Raising a lower bound a few Pauli strings at a time: one C–N π bond and two lone pairs of dimethylformamide with its C4–O bond stretched to 2.10 Å

Dimethylformamide (C₃H₇NO, SMILES CN(C)C=O, with its heavy atoms numbered from the left), with its C4–O bond stretched from 1.21 to 2.10 Å. Its heavy atoms lie in the xy plane. Bond lengths in Å: N–C4 1.34. We keep 6 electrons in 4 atom-centred combinations of RHF/6-31G orbitals, and freeze the other 34. They are 1 = pz(N), 2 = pz(C4), 3 = p(O), 4 = pz(O).

Let a_p and b_p remove an up and a down electron from orbital p, and E_pq = a_p†a_q + b_p†b_q. Then H = Σ h_pq E_pq + ½ Σ (pq|rs) (E_pq E_rs − δ_qr E_ps) is defined by these rounded integrals, with h_pq = h_qp and (pq|rs) = (qp|rs) = (rs|pq). Any others are set to zero. That can drop small repulsion integrals, apart from their mean field, which we add to h. With that and the rounding, this H is only a model of the active space. Energies are in millihartree.
h11 = −1724, h22 = −1575, h33 = −2907, h44 = −2915, h12 = −131, h14 = −3, h24 = −9
(11|11) = 709, (11|22) = 337, (11|33) = 168, (11|44) = 167, (22|22) = 611, (22|33) = 236, (22|44) = 237, (33|33) = 771, (33|44) = 699, (44|44) = 781
(12|12) = 5, (34|34) = 38
(11|12) = −13, (11|24) = −3, (22|12) = −9, (22|24) = −6, (33|12) = −3, (33|14) = 3, (33|24) = −5, (44|12) = −3, (44|14) = 3, (44|24) = −7

Number the spin orbitals so that c_p = a_p and c_(p+4) = b_p. The Jordan–Wigner transformation gives each a qubit, with c_j = Z_1⋯Z_(j−1)(X_j + iY_j)/2, so that its occupation is (1 − Z_j)/2. Then H is the average of this sum and its image under the exchange of up and down, j ↔ j + 4:
−6580.5 + 700 Z1 + 462 Z2 + 1437.5 Z3 + 1440.5 Z4 − 148 Y1Y2 − 148 X1X2 + 166 Z1Z2 + 84 Z1Z3 + 83.5 Z1Z4 + 177.25 Z1Z5 + 168.5 Z1Z6 + 84 Z1Z7 + 83.5 Z1Z8 + 118 Z2Z3 + 118.5 Z2Z4 + 152.75 Z2Z6 + 118 Z2Z7 + 118.5 Z2Z8 + 2.5 Y2Y4 + 2.5 X2X4 + 330.5 Z3Z4 + 192.75 Z3Z7 + 349.5 Z3Z8 + 195.25 Z4Z8 − 23.5 Y2Z3Y4 − 23.5 X2Z3X4 + 6.5 Y1Y2Z5 + 6.5 X1X2Z5 + 1.5 Y1Y2Z3 + 1.5 Y1Y2Z4 + 4.5 Y1Y2Z6 + 1.5 Y1Y2Z7 + 1.5 Y1Y2Z8 − 1.5 Y1Z2Y4 + 1.5 X1X2Z3 + 1.5 X1X2Z4 + 4.5 X1X2Z6 + 1.5 X1X2Z7 + 1.5 X1X2Z8 − 1.5 X1Z2X4 + 1.5 Y1Z2Z3Y4 + 1.5 X1Z2Z3X4 + 1.5 Z1Y2Z3Y4 + 1.5 Z1X2Z3X4 + 1.5 Z1Y6Z7Y8 + 1.5 Z1X6Z7X8 + 1.25 Y1Y2Y5Y6 + 2.5 Y1Y2X5X6 + 1.25 X1X2X5X6 + 3 Y2Z3Y4Z6 + 3 X2Z3X4Z6 + 2.5 Y2Z3Y4Z7 + 3.5 Y2Z3Y4Z8 + 2.5 X2Z3X4Z7 + 3.5 X2Z3X4Z8 + 9.5 Y3Y4Y7Y8 + 19 Y3Y4X7X8 + 9.5 X3X4X7X8 − 1.5 Y1Z2Z3Y4Z7 − 1.5 Y1Z2Z3Y4Z8 − 1.5 X1Z2Z3X4Z7 − 1.5 X1Z2Z3X4Z8

E₀ is the lowest energy of this finite-basis H for N↑ = 3 up and N↓ = 3 down electrons. ⟨H⟩ is linear in the moments, the expectation values of Pauli strings. As H is real, we can take the state to be real. Then strings with an odd number of Y's have moment zero, and so do those that change N↑ by an odd number. We also average the state over the exchange, so that images have the same moment. Minimizing ⟨H⟩ over all values of the moments that meet a chosen set of necessary conditions is a semidefinite program, and gives a lower bound (the moment or sum-of-squares hierarchy, or bootstrap).

The conditions that we impose are:
- Box bounds: every moment is within ±1.
- The square O†O has ⟨O†O⟩ ≥ 0 for every real combination O of the operators in a chosen basis, so that their moment matrix ⟨A†B⟩ is positive semidefinite. The basis can hold 1 and any string that is quadratic in the fermions: a single Z, or X or Y on each of two qubits with Z's between them, times i if it has one Y. The matrix has two blocks: mixed, for those that change N↑ by one, and same-spin, for the others. A moment enters the program when it first appears in H or in a condition, so a larger basis can bring new unknowns. So we test a candidate on the known part of its matrix, leaving out the operators whose products with it are new moments.
- Sum rules: ⟨(2N↑ − 6)P⟩ = ⟨(2N↓ − 6)P⟩ = 0 for every operator P that the basis can hold, where 2N↑ = 4 − Z1 − Z2 − Z3 − Z4 and 2N↓ = 4 − Z5 − Z6 − Z7 − Z8.

This H is small enough to diagonalize, so we do that first. To make a trial state, we take the main kets of the exact lowest state, and optimize and round their amplitudes. This trial state, which we don't normalize, gives an upper bound. Its kets give the qubits in order, with Z = 1 on 0 and Z = −1 on 1.
ψ = 100|10111011⟩ + 69|01111011⟩ + 69|10110111⟩ + 21|01110111⟩ − 10|10111110⟩ − 10|11101011⟩ − 6|01111110⟩ − 6|11100111⟩
Its energy is U ≈ −8990.496. By the gap we mean U minus the lower bound, and by a gain or loss a rise or fall of the lower bound. We also use E₀ to judge our progress and decide when to stop.

We start with these operators in the basis:
Block same-spin: 1, Z1, Z2, Z3, Z4, Z5, Z6, Z7, Z8
The bound is then −9290.

At each step we look for single operators or small groups that would rule out the current minimizer, and shortlist them, mainly by cheap estimates that use ψ. We try each candidate by solving again, and keep the one that raises the bound most per operator. Those that we show or work through are picked afterwards: the winner, and a sample that favours large gains and violations. Choices are made before rounding, and ties or very near ties are broken arbitrarily. Gains, losses and computed bounds follow from the rounded gaps, so a very small gain or loss shows as zero. Moments, matrix entries, weights and other diagnostics are each rounded from unrounded values, so they can disagree in the last digits, or show as zero when small. Numbers are computed in floating point unless they are called proved. Proved bounds are rounded outwards, and the windows between them come from the printed numbers. By the minimizer we mean the optimal moments, taken near their analytic centre if they aren't unique.

In tables, O combines the new operators, and perhaps some already in the basis, so that its square has a negative average at the minimizer.

Steps 1 and 2, showing only what we keep:
step | gap | add | O | ⟨O†O⟩ | in ψ | gain
1 | 300 | iY1X2 | Z2 + 0.7 iY1X2 + 0.5 Z3 + 0.5 Z6 | −0.73 | 0.16 | 146
2 | 153.8 | iX2Z3Y4 | iX2Z3Y4 − 0.9 iY1X2 − 0.8 Z4 + 0.6 Z1 | −1.8 | 1.1 | 56.0

The dual solution is a certificate: it writes ⟨H⟩ as the bound plus nonnegative terms, such as weighted squares. A term's slack is its value in ψ, so the slacks add up to the gap and show where the bound, or ψ, falls short. In a tight certificate, an operator's square can therefore have a large weight only if the operator nearly annihilates ψ. A certificate's split into squares isn't unique, so squares that we quote in different places can come from different splits.

Step 3. The gap is 97.8. We try 24 candidates, and show 9.
Terms with most slack, taking at most one from each block: 19(1 + ⟨Y3Y4X7X8⟩) has 19; the square of iY1X2 + 0.93 Z2 + 0.68 Z6 − 0.84 + … with weight 85 has 12; 10(1 + ⟨Y3Y4Y7Y8⟩) has 10.
(a) The minimizer has ⟨Y1Y2Z6⟩ = −1 (0.53 in ψ; coefficient 4.5 in ⟨H⟩, counting every term with this moment), ⟨Z1Z2⟩ = −0.88 and ⟨Y1Y2Z5⟩ = −1. For O = Y1Y2 + Z5 + Z6,
⟨O†O⟩ = 3 + 2⟨Y1Y2Z5⟩ + 2⟨Y1Y2Z6⟩ + 2⟨Z1Z2⟩ = 3.00 − 2.00 − 2.00 − 1.76 = −2.76, against 1.0 in ψ.
Adding Y1Y2 would constrain ⟨Y1Y2Z6⟩ and ⟨Y1Y2Z5⟩, whose box-bound terms have slack 5 + 2 = 7. It gains 7.3.
(b) The minimizer has ⟨Y1Y2X5X6⟩ = −1 (0.68 in ψ; coefficient 2.5 in ⟨H⟩), ⟨X1X2X5X6⟩ = −1 (0.68 in ψ; coefficient 1.25 in ⟨H⟩), ⟨Y1Y2⟩ = 0.78 and ⟨X1X2⟩ = 0.78. For O = X5X6 + 0.6 Y1Y2 + 0.6 X1X2 − 0.9,
⟨O†O⟩ = 2.53 + 1.2⟨Y1Y2X5X6⟩ + 1.2⟨X1X2X5X6⟩ − 2.88⟨X1X2⟩ − 0.72⟨Z1Z2⟩ − 1.08⟨Y1Y2⟩ = 2.53 − 1.20 − 1.20 − 2.25 + 0.63 − 0.84 = −2.33, against 1.6 in ψ.
Adding Y1Y2, X1X2 and X5X6 would constrain ⟨Y1Y2Z6⟩, ⟨X1X2Z6⟩, ⟨Y1Y2X5X6⟩, ⟨Y1Y2Z5⟩ and 2 more, whose box-bound terms have slack 5 + 5 + 4 + 2 + 4 = 20. They gain 24.4, and separately they gain 7.3, 6.7 and 6.3.
Gains from other candidates: X1X2, Y5Y6 and X5X6 → 23.4; X1Z2Z3X4 → 3.9; iX1Z2Z3Y4 → 3.7; Y2Z3Y4 → 4.7; X2Z3X4 → 2.9; Y5Z6Z7Y8 → 3.8; X1Z2Z3Z4X5, iX1Z2Z3Z4Z5Y6 and iY2Z3Z4X5 → 3.0.
We keep Y1Y2, X1X2 and X5X6. To see why Y1Y2 and the constant go together, note that Y1Y2|01111011⟩ = |10111011⟩. These kets have amplitudes 69 and 100 in ψ, so they cancel in Y1Y2 − 0.69. Its square averages to 0.33 in ψ, against 1.0 for Y1Y2 alone. The new certificate has Y1Y2 in the square of Y1Y2 + 0.59 Z1 + 0.28 Z6 − 0.63 + …, with weight 5.3, and its cross terms with Y1Y2 supply 3.0 of the coefficient 4.5 of ⟨Y1Y2Z6⟩ in ⟨H⟩.

Step 4. The gap is 73.4. We try 24 candidates.
The off-diagonal moments that lower the minimizer's energy most, relative to ψ, are ⟨Y3Y4X7X8⟩ = −1 (0.00 in ψ; coefficient 19 in ⟨H⟩), ⟨Y3Y4Y7Y8⟩ = −1 (0.00 in ψ; coefficient 9.5 in ⟨H⟩) and ⟨X3X4X7X8⟩ = −1 (0.00 in ψ; coefficient 9.5 in ⟨H⟩).
As a check, we then solve for each operator not yet in block same-spin, with these gains: iY1Z2X3 → 0.0; Y1Z2Y3 → 0.0; iY1Z2Z3X4 → 2.8; Y1Z2Z3Y4 → 4.1; iX1Y2 → 5.3; X1Z2X3 → 0.0; iX1Z2Y3 → 0.0; X1Z2Z3X4 → 3.6; iX1Z2Z3Y4 → 2.6; iY2X3 → 0.0; Y2Y3 → 0.0; iY2Z3X4 → 2.7; Y2Z3Y4 → 4.0; X2X3 → 0.0; iX2Y3 → 0.0; X2Z3X4 → 4.6; iY3X4 → 0.0; Y3Y4 → 0.0; X3X4 → 0.0; iX3Y4 → 0.0; iY5X6 → 1.0; Y5Y6 → 3.1; iY5Z6X7 → 0.0; Y5Z6Y7 → 0.0; iY5Z6Z7X8 → 1.3; Y5Z6Z7Y8 → 3.5; iX5Y6 → 1.6; X5Z6X7 → 0.0; iX5Z6Y7 → 0.0; X5Z6Z7X8 → 2.7; iX5Z6Z7Y8 → 1.0; iY6X7 → 0.0; Y6Y7 → 0.0; iY6Z7X8 → 1.8; Y6Z7Y8 → 3.1; X6X7 → 0.0; iX6Y7 → 0.0; X6Z7X8 → 3.2; iX6Z7Y8 → 1.1; iY7X8 → 0.0; Y7Y8 → 0.0; X7X8 → 0.0; iX7Y8 → 0.0.
The best of these is also the best of our candidates. We keep iX1Y2. Note that iX1Y2|01111011⟩ = Z2|10111011⟩. These kets have amplitudes 69 and 100 in ψ, so they cancel in iX1Y2 − 0.69 Z2. Its square averages to 0.33 in ψ, against 1.0 for iX1Y2 alone. The new certificate has iX1Y2 in the square of iX1Y2 − 0.77 Z2 + 0.73 Z1 + 0.92 + …, with weight 43, and its cross terms with iX1Y2 supply −66 of the coefficient −148 of ⟨X1X2⟩ in ⟨H⟩.

Step 5. The gap is 68.1. We try 23 candidates, and show 9.
The minimizer has ⟨Y1Y2Y5Y6⟩ = −1 (0.68 in ψ; coefficient 1.25 in ⟨H⟩) and ⟨Y1Y2⟩ = 0.76. For O = Y1Z2Z3Z4Z5Y6 − X2Z3Z4X5 + 0.9 iX2Z3Z4Z5Y6,
⟨O†O⟩ = 2.81 + 2⟨Y1Y2Y5Y6⟩ − 3.6⟨Y1Y2⟩ = 2.81 − 2.00 − 2.74 = −1.93, against 1.2 in ψ.
Adding Y1Z2Z3Z4Z5Y6, X2Z3Z4X5 and iX2Z3Z4Z5Y6 would constrain ⟨Y1Y2Y5Y6⟩, whose box-bound term has slack 2. They gain 1.5.
Other candidates:
add | O | ⟨O†O⟩ | in ψ | gain
Y1Z2Z3Y4, X1Z2Z3X4 | Z5 + Z6 + 0.9 Y1Z2Z3Y4 + 0.9 X1Z2Z3X4 | −4.9 | 0.89 | 7.7
X1Z2Z3X4 | X1Z2Z3X4 + Z5 + Z6 | −2.1 | 1.0 | 4.1
iX1Z2Z3Y4, iY2Z3X4 | iX1Y2 + iY2Z3X4 − 0.8 Z2 − 0.6 iX1Z2Z3Y4 | −0.77 | 0.61 | 3.7
iY2Z3X4 | iX1Y2 − 0.7 Z2 + 0.7 iY2Z3X4 + 0.4 Y1Y2 | −0.45 | 0.57 | 2.6
X2Z3X4 | X2Z3X4 + Z3 − 0.6 Z5 − 0.6 Z7 | −2.6 | 1.2 | 4.6
Y5Y6 | Y1Y2 + Y5Y6 − 0.9 | −1.9 | 1.2 | 2.0
X6Z7X8 | Z7 − 0.9 Z3 + 0.9 X6Z7X8 | −1.9 | 0.79 | 3.6
iY1Z2Z3Z4X5, Y1Z2Z3Z4Z5Y6, X2Z3Z4X5 | Y1Z2Z3Z4Z5Y6 − X2Z3Z4X5 + 0.9 iY1Z2Z3Z4X5 | −1.9 | 1.2 | 1.5
We keep X2Z3X4.

Step 6. The gap is 63.5. We try 22 candidates, and show 8.
The minimizer has ⟨Z1Y2Z3Y4⟩ = 0.56 (−0.14 in ψ; coefficient 1.5 in ⟨H⟩), ⟨Z1⟩ = −0.50, ⟨X1X2⟩ = 0.76, ⟨Y2Z3Y4⟩ = 0.22 and ⟨Y1Z2Z3Y4⟩ = −0.13. For O = iY1X2 − 0.7 Z1 + 0.7 iX1Z2Z3Y4 − 0.5 X1X2,
⟨O†O⟩ = 2.23 − 1.4⟨X1X2⟩ − 1.4⟨Z1Y2Z3Y4⟩ + ⟨Z1⟩ + 0.98⟨Y1Z2Z3Y4⟩ − 0.7⟨Y2Z3Y4⟩ = 2.23 − 1.06 − 0.78 − 0.50 − 0.13 − 0.15 = −0.39, against 0.60 in ψ.
Adding iX1Z2Z3Y4 gains 1.2.
Other candidates:
add | O | ⟨O†O⟩ | in ψ | gain
Y1Z2Z3Y4 | Y1Z2Z3Y4 + Z5 + Z6 | −2.3 | 1.0 | 3.5
Y2Z3Y4 | Z3 + 0.9 Y2Z3Y4 − 0.9 Z7 | −1.9 | 0.79 | 3.0
Y5Y6 | Y1Y2 + Y5Y6 − 0.9 | −1.9 | 1.2 | 1.9
Y6Z7Y8 | Z7 − 0.9 Z3 + 0.9 Y6Z7Y8 | −1.9 | 0.79 | 3.1
iY3Z4Z5Z6X7, Y3Z4Z5Z6Y7, X4Z5Z6Z7X8 | Y3Z4Z5Z6Y7 + 0.7 iY3Z4Z5Z6X7 − 0.7 X4Z5Z6Z7X8 | −0.82 | 0.58 | 13.4
Y3Z4Z5Z6Y7, iY4Z5Z6Z7X8, X4Z5Z6Z7X8 | X4Z5Z6Z7X8 − 0.7 Y3Z4Z5Z6Y7 − 0.7 iY4Z5Z6Z7X8 | −0.71 | 0.60 | 10.8
Y3Z4Z5Z6Y7, X4Z5Z6Z7X8, iX4Z5Z6Z7Y8 | X4Z5Z6Z7X8 − 0.7 Y3Z4Z5Z6Y7 − 0.7 iX4Z5Z6Z7Y8 | −0.71 | 0.60 | 10.8
We keep iY3Z4Z5Z6X7, Y3Z4Z5Z6Y7 and X4Z5Z6Z7X8. Note that iY3Z4Z5Z6X7|10111011⟩ = −Y3Z4Z5Z6Y7|10111011⟩. So this ket of ψ is annihilated by iY3Z4Z5Z6X7 + Y3Z4Z5Z6Y7. Its square averages to 0 in ψ, against 1.0 for iY3Z4Z5Z6X7 alone. The new certificate has iY3Z4Z5Z6X7 in the square of Y3Z4Z5Z6Y7 + 0.92 iY3Z4Z5Z6X7 − 0.39 X4Z5Z6Z7X8, with weight 24.

Step 7. The gap is 50.1. We try 25 candidates, and show 10.
Terms with most slack: 10(1 + ⟨Y3Y4Y7Y8⟩) has 10; 10(1 + ⟨X3X4X7X8⟩) has 10; the square of Z2 + 0.71 Z6 + 0.5 iY1X2 − 0.7 + … with weight 84 has 8.
(a) The minimizer has ⟨Y3Y4Y7Y8⟩ = −1 (0.00 in ψ; coefficient 9.5 in ⟨H⟩) and ⟨Z4⟩ = −0.96. For O = iX4Z5Z6Z7Y8 + 0.7 iY3Z4Z5Z6X7 − 0.7 X4Z5Z6Z7X8,
⟨O†O⟩ = 1.98 + 1.4⟨Y3Y4Y7Y8⟩ + 1.4⟨Z4⟩ = 1.98 − 1.40 − 1.34 = −0.76, against 0.60 in ψ.
Adding iX4Z5Z6Z7Y8 would constrain ⟨Y3Y4Y7Y8⟩, whose box-bound term has slack 10. It gains 12.8.
(b) The minimizer has ⟨Z1Y6Z7Y8⟩ = 1 (−0.06 in ψ; coefficient 1.5 in ⟨H⟩), ⟨Y2Y4⟩ = −1 (−0.14 in ψ; coefficient 2.5 in ⟨H⟩) and ⟨Z1Z7⟩ = 0.51. For O = Y6Z7Y8 − 0.8 Z1 + 0.8 Z7,
⟨O†O⟩ = 2.28 − 1.6⟨Z1Y6Z7Y8⟩ + 1.6⟨Y2Y4⟩ − 1.28⟨Z1Z7⟩ = 2.28 − 1.60 − 1.60 − 0.65 = −1.57, against 1.5 in ψ.
Adding Y6Z7Y8 would bring in the new moments ⟨Y1Y2Y6Z7Y8⟩, ⟨X1X2Y6Z7Y8⟩ and ⟨Y2Z3Y4X6Z7X8⟩, and constrain ⟨Z1Y6Z7Y8⟩, ⟨Y2Y4⟩, ⟨Y2Z3Y4Z8⟩ and ⟨Y2Z3Y4Z6⟩, whose box-bound terms have slack 1 + 1 + 1 + 1 = 4. It gains 3.0.
Gains from other candidates: Y1Z2Z3Y4 and X1Z2Z3X4 → 5.9; iX1Z2Z3Y4 → 1.4; Y2Z3Y4 → 2.9; Y5Y6 → 1.9; Y5Z6Z7Y8 and X5Z6Z7X8 → 5.6; X3Z4Z5Z6X7, iX3Z4Z5Z6Y7 and iY4Z5Z6Z7X8 → 14.7; iX3Z4Z5Z6Y7 → 4.5; iX3Z4Z5Z6Y7 and iY4Z5Z6Z7X8 → 14.3.
We keep iX4Z5Z6Z7Y8. Note that iX4Z5Z6Z7Y8|10111011⟩ = X4Z5Z6Z7X8|10111011⟩. So this ket of ψ is annihilated by iX4Z5Z6Z7Y8 − X4Z5Z6Z7X8. Its square averages to 0.027 in ψ, against 1.0 for iX4Z5Z6Z7Y8 alone. The new certificate has iX4Z5Z6Z7Y8 in the square of Y3Z4Z5Z6Y7 + 0.87 iY3Z4Z5Z6X7 − 0.61 X4Z5Z6Z7X8 + 0.35 iX4Z5Z6Z7Y8, with weight 15, and its cross terms with iX4Z5Z6Z7Y8 supply all of the coefficient 9.5 of ⟨Y3Y4Y7Y8⟩ in ⟨H⟩.

Step 8. The gap is 37.3. We try 29 candidates, and show 10.
Terms with most slack: 10(1 + ⟨X3X4X7X8⟩) has 10; the square of Z2 + 0.69 iY1X2 + 0.6 Z6 − 1.02 + … with weight 60 has 8; 1.3(1 + ⟨Y1Y2Y5Y6⟩) has 2.1.
(a) The minimizer has ⟨X3X4X7X8⟩ = −1 (0.00 in ψ; coefficient 9.5 in ⟨H⟩) and ⟨Z4⟩ = −0.94. For O = iY4Z5Z6Z7X8 + 0.7 iX3Z4Z5Z6Y7 + 0.7 Y4Z5Z6Z7Y8,
⟨O†O⟩ = 1.98 + 1.4⟨X3X4X7X8⟩ + 1.4⟨Z4⟩ = 1.98 − 1.40 − 1.32 = −0.74, against 0.60 in ψ.
Adding iX3Z4Z5Z6Y7, iY4Z5Z6Z7X8 and Y4Z5Z6Z7Y8 would bring in the new moments ⟨Y3X4Y7X8⟩, ⟨X3Y4Y7X8⟩ and ⟨X3Y4X7Y8⟩, and constrain ⟨X3X4X7X8⟩, whose box-bound term has slack 9.5. They gain 13.6, and separately they gain 1.5, 0.7 and 0.3.
(b) The minimizer has ⟨Z3⟩ = −0.96. For O = iX3Z4Z5Z6Y7 + 0.7 Y3Z4Z5Z6Y7 + 0.7 iY4Z5Z6Z7X8,
⟨O†O⟩ = 1.98 + 1.4⟨Z3⟩ + 1.4⟨X3X4X7X8⟩ = 1.98 − 1.34 − 1.40 = −0.76, against 0.58 in ψ.
Adding iX3Z4Z5Z6Y7 and iY4Z5Z6Z7X8 would bring in the new moments ⟨Y3X4Y7X8⟩ and ⟨X3Y4X7Y8⟩, and constrain ⟨X3X4X7X8⟩, whose box-bound term has slack 9.5. They gain 10.6, and separately they gain 1.5 and 0.7.
Gains from other candidates: Y1Z2Z3Y4 → 3.6; Y2Z3Y4 → 3.0; Y5Y6 → 2.0; Y5Z6Z7Y8 → 2.8; Y6Z7Y8 → 3.1; iY1Z2Z3Z4Z5Z6Z7X8 → 1.0; Y1Z2Z3Z4Z5Z6Z7Y8 → 1.0; iY4X5 → 1.2.
We keep iX3Z4Z5Z6Y7 and iY4Z5Z6Z7X8. Note that iX3Z4Z5Z6Y7|10111011⟩ = −Y3Z4Z5Z6Y7|10111011⟩. So this ket of ψ is annihilated by iX3Z4Z5Z6Y7 + Y3Z4Z5Z6Y7. Its square averages to 0 in ψ, against 1.0 for iX3Z4Z5Z6Y7 alone. The new certificate has iX3Z4Z5Z6Y7 in the square of Y3Z4Z5Z6Y7 + 0.59 iX3Z4Z5Z6Y7 + 0.44 iY3Z4Z5Z6X7 + 0.11 iY4Z5Z6Z7X8 + …, with weight 75, and its cross terms with iX3Z4Z5Z6Y7 supply all of the coefficient 9.5 of ⟨X3X4X7X8⟩ in ⟨H⟩.

Step 9. The gap is 26.74. We try 30 candidates.
Off the diagonal, the energy is lowered most by ⟨Y2Z3Y4Z6⟩ = −1 (0.06 in ψ; coefficient 3 in ⟨H⟩), ⟨Y2Z3Y4Z8⟩ = −1 (−0.14 in ψ; coefficient 3.5 in ⟨H⟩) and ⟨Y2Y4⟩ = −1 (−0.14 in ψ; coefficient 2.5 in ⟨H⟩).
As a check, we then solve for each operator not yet in block same-spin, with these gains: iY1Z2X3 → 0.00; Y1Z2Y3 → 0.00; iY1Z2Z3X4 → 0.25; Y1Z2Z3Y4 → 3.48; X1Z2X3 → 0.00; iX1Z2Y3 → 0.00; X1Z2Z3X4 → 2.28; iX1Z2Z3Y4 → 1.28; iY2X3 → 0.00; Y2Y3 → 0.00; iY2Z3X4 → 1.53; Y2Z3Y4 → 2.92; X2X3 → 0.00; iX2Y3 → 0.00; iY3X4 → 0.00; Y3Y4 → 0.00; X3X4 → 0.00; iX3Y4 → 0.00; iY5X6 → 0.15; Y5Y6 → 1.92; iY5Z6X7 → 0.00; Y5Z6Y7 → 0.00; iY5Z6Z7X8 → 0.14; Y5Z6Z7Y8 → 2.73; iX5Y6 → 0.22; X5Z6X7 → 0.00; iX5Z6Y7 → 0.00; X5Z6Z7X8 → 2.33; iX5Z6Z7Y8 → 0.20; iY6X7 → 0.00; Y6Y7 → 0.00; iY6Z7X8 → 1.94; Y6Z7Y8 → 3.00; X6X7 → 0.00; iX6Y7 → 0.00; X6Z7X8 → 1.98; iX6Z7Y8 → 1.86; iY7X8 → 0.00; Y7Y8 → 0.00; X7X8 → 0.00; iX7Y8 → 0.00.
The best of these is also the best of our candidates. We keep Y1Z2Z3Y4.

Step 10. The gap is 23.26. We try 30 candidates, and show 9.
(a) The minimizer has ⟨Y1Y2Y5Y6⟩ = −1 (0.68 in ψ; coefficient 1.25 in ⟨H⟩) and ⟨Y1Y2⟩ = 0.75. For O = Y1Y2 + Y5Y6 − 0.9,
⟨O†O⟩ = 2.81 + 2⟨Y1Y2Y5Y6⟩ − 3.6⟨Y1Y2⟩ = 2.81 − 2.00 − 2.70 = −1.89, against 1.2 in ψ.
Adding Y5Y6 would bring in the new moments ⟨Y1Z2Z3Y4Y5Y6⟩ and ⟨Y1Y2X6Z7X8⟩. It gains 1.94.
(b) For O = iY1Z2Z3Z4X5 + iX2Z3Z4Z5Y6 + 0.9 Y1Z2Z3Z4Z5Y6,
⟨O†O⟩ = 2.81 + 2⟨Y1Y2Y5Y6⟩ − 3.6⟨Y1Y2⟩ = 2.81 − 2.00 − 2.70 = −1.89, against 1.2 in ψ.
Adding iY1Z2Z3Z4X5, Y1Z2Z3Z4Z5Y6 and iX2Z3Z4Z5Y6 would bring in 10 new moments. They gain 1.41, though none of them helps alone.
Gains from other candidates: X1Z2Z3X4 → 2.25; iX5Y6 → 0.26; iX5Z6Z7Y8 → 0.31; Y6Z7Y8 → 2.24; iX6Z7Y8 → 1.86; Y4Y5 and iX4Y5 → 1.27; Y4Z5Z6Z7Y8 → 3.07.
We keep Y4Z5Z6Z7Y8.

Step 11. The gap is 20.19. We try 30 candidates, and show 12.
(a) The minimizer has ⟨Y1Y2Y5Y6⟩ = −1 (0.68 in ψ; coefficient 1.25 in ⟨H⟩) and ⟨Y1Y2⟩ = 0.76. For O = iY1Z2Z3Z4X5 + iX2Z3Z4Z5Y6 − 0.9 X2Z3Z4X5,
⟨O†O⟩ = 2.81 + 2⟨Y1Y2Y5Y6⟩ − 3.6⟨Y1Y2⟩ = 2.81 − 2.00 − 2.74 = −1.93, against 1.2 in ψ.
Adding iY1Z2Z3Z4X5, X2Z3Z4X5 and iX2Z3Z4Z5Y6 would bring in 11 new moments. They gain 1.44, though none of them helps alone.
(b) For O = Y1Z2Z3Z4Z5Y6 − X2Z3Z4X5 + 0.9 iX2Z3Z4Z5Y6,
⟨O†O⟩ = 2.81 + 2⟨Y1Y2Y5Y6⟩ − 3.6⟨Y1Y2⟩ = 2.81 − 2.00 − 2.74 = −1.93, against 1.2 in ψ.
Adding Y1Z2Z3Z4Z5Y6, X2Z3Z4X5 and iX2Z3Z4Z5Y6 would bring in 8 new moments. They gain 1.44, though none of them helps alone.
Gains from other candidates: iY1Z2Z3X4 → 0.20; X1Z2Z3X4 → 2.50; iX1Z2Z3Y4 → 0.74; Y2Z3Y4 → 2.36; Y5Y6 → 1.90; X5Z6Z7X8 → 2.48; iY6Z7X8 → 0.99; Y6Z7Y8 → 2.34; X1Z2Z3Z4Z5Z6Z7X8 → 1.38; iX1Z2Z3Z4Z5Z6Z7Y8 → 1.31.
We keep X1Z2Z3X4.

Step 12. The gap is 17.69. We try 30 candidates, and show 7.
Off the diagonal, the energy is lowered most by ⟨Y2Z3Y4Z6⟩ = −1 (0.06 in ψ; coefficient 3 in ⟨H⟩), ⟨Y2Z3Y4Z8⟩ = −1 (−0.14 in ψ; coefficient 3.5 in ⟨H⟩), ⟨Y1Y2Y5Y6⟩ = −1 (0.68 in ψ; coefficient 1.25 in ⟨H⟩) and ⟨Y2Z3Y4⟩ = 0.18 (0.14 in ψ; coefficient −23.5 in ⟨H⟩).
add | O | ⟨O†O⟩ | in ψ | gain
iY2Z3X4 | Z6 + 0.9 Z5 + 0.8 Z2 + 0.7 Z1 − 0.5 iY2Z3X4 + 0.4 X1Z2Z3X4 | −0.039 | 0.071 | 1.56
Y2Z3Y4 | Z8 + 0.9 Y2Z3Y4 − 0.9 Z7 | −1.9 | 0.82 | 2.30
Y5Y6 | Y1Y2 + Y5Y6 − 0.9 | −1.9 | 1.2 | 1.90
Y6Z7Y8 | Z4 − 0.9 Z3 + 0.9 Y6Z7Y8 | −1.9 | 0.82 | 2.33
iY1Z2Z3Z4X5, Y1Z2Z3Z4Z5Y6, iX2Z3Z4Z5Y6 | iY1Z2Z3Z4X5 + iX2Z3Z4Z5Y6 + 0.9 Y1Z2Z3Z4Z5Y6 | −1.9 | 1.2 | 1.43
Y1Z2Z3Z4Z5Y6, X2Z3Z4X5, iX2Z3Z4Z5Y6 | Y1Z2Z3Z4Z5Y6 − X2Z3Z4X5 + 0.9 iX2Z3Z4Z5Y6 | −1.9 | 1.2 | 1.43
Y2Z3Z4Z5Z6Z7Y8 | X4Z5Z6Z7X8 + 0.7 Y2Z3Z4Z5Z6Z7Y8 − 0.7 iY4Z5Z6Z7X8 | −0.77 | 0.40 | 1.00
We keep Y6Z7Y8.

If a square averages to −v at the minimizer, forcing it up to zero should raise the bound by about kv²/2, where k is its stiffness. A new operator often gains more than that, since it allows other squares too. One extra solve gives the stiffness of every square: 1/k = gᵀ(∇²Φ)⁻¹g, where g is the gradient of that average with respect to the independent moments, and Φ = −μ Σ log det is the interior-point solver's barrier, summed over the blocks and scalar inequalities, at the central path's point with μ = gap/200. These estimates can be a poor guide, so we leave them out at steps where box bounds account for much of the gap.

Step 13. The gap is 15.36. We try 30 candidates, and show 9.
(a) The minimizer has ⟨Y1Y2Y5Y6⟩ = −1 (0.68 in ψ; coefficient 1.25 in ⟨H⟩) and ⟨Y1Y2⟩ = 0.76. For O = Y1Y2 + Y5Y6 − 0.9,
⟨O†O⟩ = 2.81 + 2⟨Y1Y2Y5Y6⟩ − 3.6⟨Y1Y2⟩ = 2.81 − 2.00 − 2.74 = −1.93, against 1.2 in ψ.
Adding Y5Y6 would bring in the new moments ⟨Y1Z2Z3Y4Y5Y6⟩, ⟨X1Z2Z3X4Y5Y6⟩ and ⟨Y1Y2X6Z7X8⟩, and give the enlarged matrix the lowest eigenvalue −1.1, whose eigenvector's square has stiffness 26, which suggests a gain of 16, except that a gain can't exceed the gap. It gains 1.89.
(b) The minimizer has ⟨X1Z2Z3X4Y6Z7Y8⟩ = 0.62 (−0.01 in ψ; coefficient 0 in ⟨H⟩) and ⟨Z4⟩ = −0.97. For O = Y6Z7Y8 + 0.8 iY6Z7X8 − 0.5 X1Z2Z3X4,
⟨O†O⟩ = 1.89 + 1.6⟨Z4⟩ − ⟨X1Z2Z3X4Y6Z7Y8⟩ = 1.89 − 1.55 − 0.62 = −0.28, against 0.32 in ψ.
Adding iY6Z7X8 would bring in the new moments ⟨Y1X2Y6Z7X8⟩, ⟨X1Y2Y6Z7X8⟩ and ⟨X2Z3Y4Y6Z7X8⟩, and give eigenvalue −0.24 and stiffness 2.4, so we expect 0.07. It gains 1.24.
Gains from other candidates: iY2Z3X4 → 1.58; iY1Z2Z3Z4X5, Y1Z2Z3Z4Z5Y6 and iX2Z3Z4Z5Y6 → 1.43; Y1Z2Z3Z4Z5Y6, X2Z3Z4X5 and iX2Z3Z4Z5Y6 → 1.43; X1Z2Z3Z4Z5X6 → 0.01; Y2Z3Z4Z5Z6Z7Y8 → 0.28; X3Z4Z5Z6X7 → 1.84; Y4Y5 and X4X5 → 0.42.
We keep Y5Y6. The new certificate has Y5Y6 in the square of Z1 + 0.78 Z5 − 0.26 Y5Y6 + 1.57 + …, with weight 20.

Step 14. The gap is 13.47. We try 30 candidates, and show 10.
Terms with most slack: the square of Z1 − 0.8 Z2 + 0.78 iX1Y2 + 1.23 + … with weight 45 has 8.2.
(a) The minimizer has ⟨X1Z2Z3X4Y6Z7Y8⟩ = 0.75 (−0.01 in ψ; coefficient 0 in ⟨H⟩) and ⟨Z4⟩ = −0.97. For O = Y6Z7Y8 + 0.8 iY6Z7X8 − 0.6 X1Z2Z3X4,
⟨O†O⟩ = 2 + 1.6⟨Z4⟩ − 1.2⟨X1Z2Z3X4Y6Z7Y8⟩ = 2.00 − 1.55 − 0.90 = −0.45, against 0.43 in ψ.
Adding iY6Z7X8 would bring in the new moments ⟨Y1X2Y6Z7X8⟩, ⟨X1Y2Y6Z7X8⟩ and ⟨X2Z3Y4Y6Z7X8⟩, and give eigenvalue −0.30 and stiffness 1.3, so we expect 0.06. It gains 1.32.
(b) The minimizer has ⟨Z3Z7⟩ = 0.831 (1.00 in ψ) and ⟨Z3⟩ = −0.948. For O = iY3Z4Z5Z6X7 + Y3Z4Z5Z6Y7 − X3Z4Z5Z6X7 + iX3Z4Z5Z6Y7,
⟨O†O⟩ = 4 + 8⟨Z3⟩ + 4⟨Z3Z7⟩ = 4.00 − 7.58 + 3.32 = −0.26, against 0 in ψ.
Adding X3Z4Z5Z6X7 would give eigenvalue −0.066 and stiffness 320, so we expect 0.70. It gains 1.83.
Gains from other candidates: iX1Z2Z3Y4 → 1.15; iY2Z3X4 → 1.58; iY2Z3X4, Y2Z3Y4 and X5Z6Z7X8 → 2.30; iX5Y6 → 0.07; X6Z7X8 → 1.21; iY2Z3Z4Z5Z6Z7X8 → 0.08; X2Z3Z4Z5Z6Z7X8 → 0.17; Y4Y5 → 0.07.
We keep X3Z4Z5Z6X7.

Step 15. The gap is 11.64. We try 31 candidates, and show 8.
Off the diagonal, the energy is lowered most by ⟨Y1Y2X5X6⟩ = 0.36 (0.68 in ψ; coefficient 2.5 in ⟨H⟩), ⟨Y3Y4X7X8⟩ = −0.04 (0.00 in ψ; coefficient 19 in ⟨H⟩) and ⟨X1X2Z6⟩ = 0.39 (0.53 in ψ; coefficient 4.5 in ⟨H⟩).
add | lowest eigenvector of the enlarged matrix | eigenvalue −v | eigenvector's square in ψ | k | kv²/2 | gain
iX1Z2Z3Y4 | 0.6 X1Z2Z3X4 − 0.5 iX1Z2Z3Y4 + 0.4 Y5Y6 − 0.3 X5X6 + … | −0.17 | 0.054 | 4.0 | 0.06 | 1.10
iY2Z3X4 | 0.6 X1Z2Z3X4 − 0.5 iY2Z3X4 + 0.4 Y5Y6 − 0.3 X5X6 + … | −0.10 | 0.086 | 5.4 | 0.03 | 1.39
iY6Z7X8 | 0.6 Y6Z7Y8 + 0.5 iY6Z7X8 − 0.4 X1Z2Z3X4 − 0.3 Y1Z2Z3Y4 + … | −0.12 | 0.072 | 3.2 | 0.02 | 0.24
iY2Z3Z4Z5Z6Z7X8 | 0.6 Y4Z5Z6Z7Y8 − 0.5 Y3Z4Z5Z6Y7 − 0.5 X3Z4Z5Z6X7 − 0.1 iY2Z3Z4Z5Z6Z7X8 + … | −0.0082 | 0.0061 | 2000 | 0.07 | 0.13
Y2Z3Z4Z5Z6Z7Y8 | 0.6 iY4Z5Z6Z7X8 − 0.5 iY3Z4Z5Z6X7 + 0.5 iX3Z4Z5Z6Y7 − 0.1 Y2Z3Z4Z5Z6Z7Y8 + … | −0.0082 | 0.0061 | 1900 | 0.06 | 0.12
iY4X5 | 0.6 Y4Z5Z6Z7Y8 − 0.5 Y3Z4Z5Z6Y7 − 0.5 X3Z4Z5Z6X7 − 0.07 iY4X5 + … | −0.0044 | 0.0091 | 2400 | 0.02 | 0.06
iY4Z5X6 | 0.6 X4Z5Z6Z7X8 − 0.5 Y3Z4Z5Z6Y7 − 0.5 X3Z4Z5Z6X7 + 0.1 iY4Z5X6 + … | −0.0082 | 0.0061 | 2000 | 0.07 | 0.13
iX4Y5 | 0.7 Y4Z5Z6Z7Y8 + 0.5 iY4Z5Z6Z7X8 − 0.4 Y3Z4Z5Z6Y7 + 0.1 iX4Y5 + … | −0.0095 | 0.012 | 840 | 0.04 | 0.08
We keep iY2Z3X4.

Step 16. The gap is 10.25. We try 48 candidates, and show 4.
Gains from some candidates: iY1Z2Z3X4 → 0.30; X6Z7X8 → 0.18; iY1Z2Z3Z4Z5Z6Z7X8 and iX1Z2Z3Z4Z5Z6Z7Y8 → 0.19; iX4Z5Y6 → 0.04.
A larger group can help where its members can't. So when progress is slow, we may also add many of a block's operators at once, and repeatedly drop those that the certificate needs least. Of the groups along the way that are small enough for one step (never over 14) and keep over 15% of the gain that the pruning starts with, we take the one that gains most per operator. Blocks that lack fewer than four operators are left out. A dash means that the operators added gain too little to be worth pruning, or that pruning left no such group. In block mixed the pruning starts from only 40 of the missing operators.
block | missing operators | gain from all | group left by pruning | its gain | per operator
same-spin | 36 | 0.69 | – | – | –
mixed | 56 | 10.23 | iY3Z4Z5Z6Z7X8, Y3Z4Z5Z6Z7Y8, X3Z4Z5Z6Z7X8, iX3Z4Z5Z6Z7Y8 | 1.33 | 0.33
We keep iY3Z4Z5Z6Z7X8, Y3Z4Z5Z6Z7Y8, X3Z4Z5Z6Z7X8 and iX3Z4Z5Z6Z7Y8.

Step 17. The gap is 8.92. We try 48 candidates, and show 8.
Terms with most slack: the square of Z2 − 0.88 Z5 + 0.79 iY1X2 − 1.24 + … with weight 49 has 8.1.
add | eigenvector | −v | in ψ | k | kv²/2 | gain
iY1Z2Z3X4 | 0.7 Y1Z2Z3Y4 + 0.5 iY1Z2Z3X4 + 0.2 X1Z2Z3X4 − 0.2 Y6Z7Y8 + … | −0.033 | 0.039 | 33 | 0.02 | 0.15
Y5Z6Z7Y8, X5Z6Z7X8 | 0.6 Z4 − 0.4 Z1 − 0.3 Z2 − 0.3 X5Z6Z7X8 + … | −0.022 | 0.0085 | 250 | 0.06 | 0.13
iX5Z6Z7Y8 | 0.6 Y1Z2Z3Y4 − 0.4 Y6Z7Y8 + 0.4 X2Z3X4 − 0.3 iX5Z6Z7Y8 + … | −0.037 | 0.077 | 8.0 | 0.01 | 0.01
iY6Z7X8 | 0.6 Y6Z7Y8 + 0.5 iY6Z7X8 − 0.4 Y1Z2Z3Y4 − 0.3 X1Z2Z3X4 + … | −0.13 | 0.026 | 7.3 | 0.06 | 0.05
iY1Z2Z3Z4Z5X6, X1Z2Z3Z4Z5X6, Y2Z3Z4Z5Z6Z7Y8 | 0.7 iX4Z5Z6Z7Y8 + 0.7 Y4Z5Z6Z7Y8 + 0.2 X1Z2Z3Z4Z5X6 − 0.2 iY1Z2Z3Z4Z5X6 + … | −0.058 | 0.051 | 17 | 0.03 | 0.04
iY1Z2Z3Z4Z5Z6Z7X8, iX1Z2Z3Z4Z5Z6Z7Y8 | 0.6 iX4Z5Z6Z7Y8 − 0.6 iY4Z5Z6Z7X8 + 0.4 Y4Z5Z6Z7Y8 + 0.4 X4Z5Z6Z7X8 + … | −0.0069 | 0.0033 | 1900 | 0.05 | 0.07
Y1Z2Z3Z4Z5Z6Z7Y8, iX1Z2Z3Z4Z5Z6Z7Y8 | 0.7 X4Z5Z6Z7X8 − 0.7 iY4Z5Z6Z7X8 − 0.2 Y1Z2Z3Z4Z5Z6Z7Y8 − 0.2 iX1Z2Z3Z4Z5Z6Z7Y8 + … | −0.010 | 0.0023 | 1500 | 0.08 | 0.08
X1Z2Z3Z4Z5X6 | 0.8 Y4Z5Z6Z7Y8 + 0.4 iY4Z5Z6Z7X8 + 0.4 iX4Z5Z6Z7Y8 + 0.1 X1Z2Z3Z4Z5X6 | −0.011 | 0.030 | 36 | <0.01 | 0.00
We keep iY1Z2Z3X4. The new certificate has iY1Z2Z3X4 in the square of iY1X2 + 0.43 iX1Y2 − 0.13 iY1Z2Z3X4 − 0.68 + …, with weight 174.

At step 17 we also tried adding many operators at once and pruning them, but got no better small group. With 25 operators added, the bound is −8999.27 and the gap is 8.77. We stop here, after trying two more steps and undoing them, because they gain little per operator. The first one's best candidate, iX1Z2Z3Y4, would gain only 0.04. Adding many operators at once and pruning them gives no better small group.

Gains from completing one block: same-spin → 0.06; mixed → 8.75.
Putting every allowed operator into the basis would leave a gap of 0.021.

To see which of the first 16 choices still matter, we take each out of the final basis in turn:
operators | gain when added | loss if removed now
iY1X2 | 146 | 0.46
iX2Z3Y4 | 56.0 | 0.04
Y1Y2, X1X2, X5X6 | 24.4 | 17.90
iX1Y2 | 5.3 | 0.33
X2Z3X4 | 4.6 | 2.44
iY3Z4Z5Z6X7, Y3Z4Z5Z6Y7, X4Z5Z6Z7X8 | 13.4 | 15.85
iX4Z5Z6Z7Y8 | 12.8 | 14.41
iX3Z4Z5Z6Y7, iY4Z5Z6Z7X8 | 10.6 | 15.58
Y1Z2Z3Y4 | 3.48 | 2.79
Y4Z5Z6Z7Y8 | 3.07 | 4.88
X1Z2Z3X4 | 2.50 | 2.75
Y6Z7Y8 | 2.33 | 2.43
Y5Y6 | 1.89 | 1.79
X3Z4Z5Z6X7 | 1.83 | 1.84
iY2Z3X4 | 1.39 | 0.06
iY3Z4Z5Z6Z7X8, Y3Z4Z5Z6Z7Y8, X3Z4Z5Z6Z7X8, iX3Z4Z5Z6Z7Y8 | 1.33 | 1.18

The sum-of-squares certificate for the conditions that we chose, rounded to rational numbers and verified in exact arithmetic, proves E₀ ≥ −8999.27. These are some of its main squares:
weight | operator | slack
279 | iY1X2 + 0.48 iX1Y2 − 0.34 X1X2 − 0.46 + … | 3.6
102 | iY3Z4Z5Z6Z7X8 + Y3Z4Z5Z6Z7Y8 − X3Z4Z5Z6Z7X8 + iX3Z4Z5Z6Z7Y8 | 0
101 | Y3Z4Z5Z6Y7 + 0.77 iY3Z4Z5Z6X7 + 0.77 iX3Z4Z5Z6Y7 − 0.54 X3Z4Z5Z6X7 + … | 0.003
72 | X3Z4Z5Z6X7 − 0.5 iY3Z4Z5Z6X7 − 0.5 iX3Z4Z5Z6Y7 − 0.07 Y4Z5Z6Z7Y8 + … | 0.01
60 | iX4Z5Z6Z7Y8 + Y4Z5Z6Z7Y8 − X4Z5Z6Z7X8 + 0.99 iY4Z5Z6Z7X8 + … | 0.0001
58 | iX1Y2 + 0.7 Y1Y2 − 0.62 Z2 + 0.49 Z1 + … | 3.0

With the trial state, we have proved −8999.27 ≤ E₀ ≤ −8990.49, a window of 8.78. Our earlier diagonalization gave E₀ ≈ −8990.52, so the lower bound is off by 8.75 and the upper by 0.03.